Closed-form bounds for a C₁₈H₁₄ hydrocarbon with three hexagons in the Hubbard model

The molecule is C₁₈H₁₄, with the SMILES C=CC=Cc1cccc2cc3ccccc3cc12. Its 18 carbons, numbered in that order, have one π orbital each, and the 20 bonds are 1–2–…–18, 5–18, 9–18 and 11–16. The Hamiltonian is H = −t Σ hᵢⱼ + U Σ nᵢ↑nᵢ↓, where hᵢⱼ = Σσ (c†ᵢσ cⱼσ + h.c.) hops along a bond. Here t = 1 and U = 4, so energies are in units of t.

We bracket E₀, the lowest energy of this finite lattice model with 18 π electrons, from the bond graph and its spectrum. Working figures are rounded, while bounds come from interval arithmetic.

Bounds are rounded outwards (lower ones down, upper ones up), and working figures to the nearest. Gaps and percentages come from the printed bounds, and a percentage after “at least” is rounded down.

The graph is bipartite, with the nine atoms 1, 3, 5, 7, 9, 11, 13, 15 and 17 on one sublattice and nine on the other, so by Lieb's theorem the ground state has spin 0. Its adjacency matrix A has no zero eigenvalues, and the eigenvalues are ±x, where y = x² solves y⁹ − 20y⁸ + 163y⁷ − 707y⁶ + 1786y⁵ − 2693y⁴ + 2374y³ − 1136y² + 248y − 16 = 0. So x = 2.4485, 2.0825, 1.7102, 1.4142 (twice), 1.1108, 1, 0.6355 and 0.3249. Dropping the repulsion gives E₀ ≥ −2Σx ≥ −24.282.

At half filling the repulsion equals 2Σ(nᵢ − 1)². Give each atom all of its repulsion and half of each hop. Its d neighbours act as one orbital with hopping √d/2, so that star's lowest energy is 1 − √(1 + d). With one of degree 1, 12 of degree 2 and five of degree 3, E₀ ≥ −0.4143 − 12×0.7321 − 5×1.0000 = −14.1995.

Langer and Mattis's bound splits H − 18 by spin, into two copies of Tσ + Σsᵢ(nᵢσ − ½), where Tσ is one spin's hopping and sᵢ = 2nᵢ,−σ − 1 = ±1 is conserved. With s the diagonal matrix of those signs, each is at least −½tr√(A² + 1 − (As + sA)). Changing sign on one sublattice reverses only the last term, so by concavity it can be dropped:
E₀ ≥ 18 − tr√(A² + 1) ≈ 18 − 2(2.6448 + 2.3102 + 1.9811 + 2×1.7320 + 1.4946 + 1.4142 + 1.1848 + 1.0515) = −13.0904, and the certified bound is E₀ ≥ −13.091.

For upper bounds, let the two spins fill the negative levels of −A with opposite staggered potentials ±Δ. At Δ = 1.5, with ω = √(x² + Δ²), each eigenvalue ±x contributes −x²/ω to the hopping energy and Δ/ω to the total staggered moment.

x | eigenvalues | ω | x²/ω | Δ/ω
2.4485 | 2 | 2.8714 | 2.0879 | 0.5224
2.0825 | 2 | 2.5665 | 1.6898 | 0.5845
1.7102 | 2 | 2.2748 | 1.2857 | 0.6594
1.4142 | 4 | 2.0615 | 0.9701 | 0.7276
1.1108 | 2 | 1.8665 | 0.6611 | 0.8036
1.0000 | 2 | 1.8028 | 0.5547 | 0.8320
0.6355 | 2 | 1.6291 | 0.2479 | 0.9208
0.3249 | 2 | 1.5348 | 0.0688 | 0.9773

The hopping energy is −17.0722, and the moment per atom is m = 0.75058. Each atom's double occupancy is (1 − mᵢ²)/4, and uneven moments only lower the total, so this spin-density wave's repulsion is at most 18(1 − m²) ≈ 7.8593, and E₀ ≤ −9.212. A self-consistent unrestricted determinant reaches −9.251, with |n↑ − n↓| = 0.88 (1), 0.78 (4, 10), 0.77 (3, 6, 8, 12, 15, 17), 0.76 (2, 7, 13, 14), 0.68 (5, 18) and 0.67 (9, 11, 16) on the atoms in brackets.

The free determinant Φ can also be mixed with Σ(nᵢ↑ − ½)(nᵢ↓ − ½)Φ. Φ's bond orders pᵢⱼ = (sign A)ᵢⱼ are 0.869 (1–2), 0.485 (2–3), 0.784 (3–4), 0.467 (4–5), 0.650 (5–6), 0.475 (5–18), 0.613 (6–7), 0.718 (7–8), 0.533 (8–9), 0.606 (9–10), 0.489 (9–18), 0.604 (10–11), 0.536 (11–12), 0.488 (11–16), 0.736 (12–13), 0.588 (13–14), 0.735 (14–15), 0.540 (15–16), 0.596 (16–17) and 0.629 (17–18). Before rounding, they have Σp⁴ = 3.408 over all pairs and Σp³ = 4.935 over bonds. By Wick's theorem the new state has norm² v = (18 + 2×3.408)/16 = 1.551, and lies (24.282 + 2×4.935)/(4v) = 5.505 above Φ. This two-state mixture has about −6.282 + 2.7525 − √(2.7525² + 16v), and gives E₀ ≤ −9.220.

A product of singlets puts the six-electron ground state on the hexagons {5, 6, 7, 8, 9, 18} and {11, 12, 13, 14, 15, 16} (at most −3.6687 each) and the two-electron one on 1–2 and 3–4 (2 − √8 = −0.8284 each), and leaves one electron on each of atoms 10 and 17. The other six bonds average to zero, so E₀ ≤ −8.994.

With the unrestricted determinant, −13.091 ≤ E₀ ≤ −9.251, a gap of 42% of that state's binding energy from separate atoms. A matrix-product state of bond dimension 200 reaches −11.332, so at least 54% of that gap is on the upper side. Redoing the closed-form constructions at other U, with Δ retuned (to 0, the free determinant, for U ≤ 1), gives:

U | E₀ ≥ | ≤ spin-density wave | ≤ two-state mixture | ≤ product of singlets | gap to the best of these
0.5 | −22.178 | −22.031 | −22.101 | −18.081 | 0.35%
1 | −20.344 | −19.781 | −20.050 | −16.325 | 1.5%
2 | −17.328 | −15.286 | −16.241 | −13.290 | 6.7%
8 | −8.456 | −4.889 | 4.135 | −5.040 | 68%
16 | −4.746 | −2.485 | 30.355 | −2.613 | 82%